The low levels of Be₄H₆²¹⁺ as a piece of the honeycomb lattice

Nuclei 1–10, of charges 4, 4, 1, 1, 1, 1, 1, 1, 4, 4, are fixed in the xy plane at (0,1), (0,3), (1,0), (1,2), (1,4), (3,0), (3,2), (3,4), (4,1) and (4,3), with x in units of 0.25 and y in units of 0.25√3. An electron in ℝ³, at distances r₁, …, r₁₀ from them, has H = −½Δ − 4/r₁ − 4/r₂ − 1/r₃ − … − 1/r₈ − 4/r₉ − 4/r₁₀ in atomic units. Which levels lie below −18, and in what order?

Bounds are rounded outwards (lower ones down, upper ones up). Gaps come from the printed bounds.

The point group D₂h makes the sites within {1,2,9,10}, {3,5,6,8} and {4,7} equivalent. Its 8 symmetry sectors are named here by a function that belongs to each, about the centroid, (s) being the invariant one. The second level of (s) is called 2(s). One s orbital on each of the 10 sites spans 3×(s), 3×(x), 2×(y) and 2×(xy), and the 30 p orbitals span 5×(s), 5×(x), 5×(y), 3×(z), 5×(xy), 3×(xz), 2×(yz) and 2×(xyz).

The table gives the distances Rᵢⱼ and, from their unrounded values, the potential of the other charges Zⱼ and ⟨H⟩ (rounded up) in each nucleus's own 1s orbital.
site | to 1,2,9,10 | to 3,5,6,8 | to 4,7 | Σ Zⱼ/Rᵢⱼ | 1s energy
1 | 0.866, 1, 1.32 | 0.5, 0.866, 1.32, 1.5 | 0.5, 0.866 | 19.4 | −27.1
3 | 0.5, 0.866, 1.32, 1.5 | 0.5, 1.73, 1.80 | 0.866, 1 | 23.6 | −15.4
4 | 0.5 (×2), 0.866 (×2) | 0.866 (×2), 1 (×2) | 0.5 | 31.5 | −17.7

By Birman–Schwinger, the levels below −(6)²/2 are as many as the eigenvalues above 6 of Σ ZᵢPᵢₙ/n, where Zᵢ is site i's charge and Pᵢₙ projects on its shell n of Sturmians (hydrogen orbitals with exponent 6) in the inner product of −½Δ + 18. Past shell N, replacing 1/n by 0 can only lower that count, and by 1/(N+1) only raise it. The larger count is finite once 22/(N+1) < 6, from N = 3 on. Interval arithmetic gives these numbers of levels in each sector, and of states in all:
N | (s) | (x) | (y) | (z) | (xy) | others | states | time
2 | ≥0 | ≥0 | ≥0 | ≥0 | ≥0 | ≥0 | ≥0 | 20 ms
3 | 1–8 | 0–6 | 0–5 | 0–3 | 0–5 | 0–5 | 1–32 | 70 ms
4 | 1–4 | 1–2 | 1–2 | 0–1 | 0–1 | 0–2 | 3–12 | 0.1 s
6 | 3 | 1 | 1–2 | 1 | 1 | 0 | 7–8 | 0.2 s
8 | 3 | 1 | 1 | 1 | 1 | 0 | 7 | 0.6 s
So exactly 7 states, not counting spin, lie below −18.

Moving the exponent from 6 until a count changes encloses each level E.
level | N=4 (0.3 s) | N=8 (1.0 s) | N=12 (8.4 s) | functions | last gap/(−E)
1(s) | [−32.8, −26.4] | [−30.57, −30.13] | [−30.46, −30.32] | 931 | 0.5%
2(s) | [−24.5, −14.2] | [−21.14, −20.48] | [−20.97, −20.80] | 931 | 0.8%
3(s) | [−21.8, −12.2] | [−19.63, −19.27] | [−19.554, −19.483] | 931 | 0.4%
1(x) | [−31.6, −21.1] | [−28.02, −27.17] | [−27.79, −27.54] | 931 | 0.9%
1(y) | [−31.2, −20.6] | [−27.43, −26.60] | [−27.21, −26.96] | 889 | 0.9%
1(z) | [−21.0, −16.9] | [−20.345, −20.273] | [−20.3335, −20.3247] | 733 | 0.04%
1(xy) | [−30.6, −15.8] | [−25.6, −24.1] | [−25.16, −24.76] | 889 | 2%
Of 18 pairs of levels in different sectors, these columns order 2, 17 and 18. N = 12 proves 1(s) < 1(x) < 1(y) < 1(xy) < 2(s) < 1(z) < 3(s).

The first excitation, to 1(x), costs between 2.53 and 2.92.

With all lengths times 0.5, N = 12 gives 1(s) in [−52.593, −52.544], 1(x) in [−41.44, −41.32], 1(y) in [−41.094, −41.012], 1(xy) in [−30.72, −30.53], 2(s) in [−27.560, −27.543], 1(z) in [−31.1367, −31.1314] and 3(s) in [−25.401, −25.378]. So on the way 1(xy) crosses 1(z) and 2(s) crosses 1(z).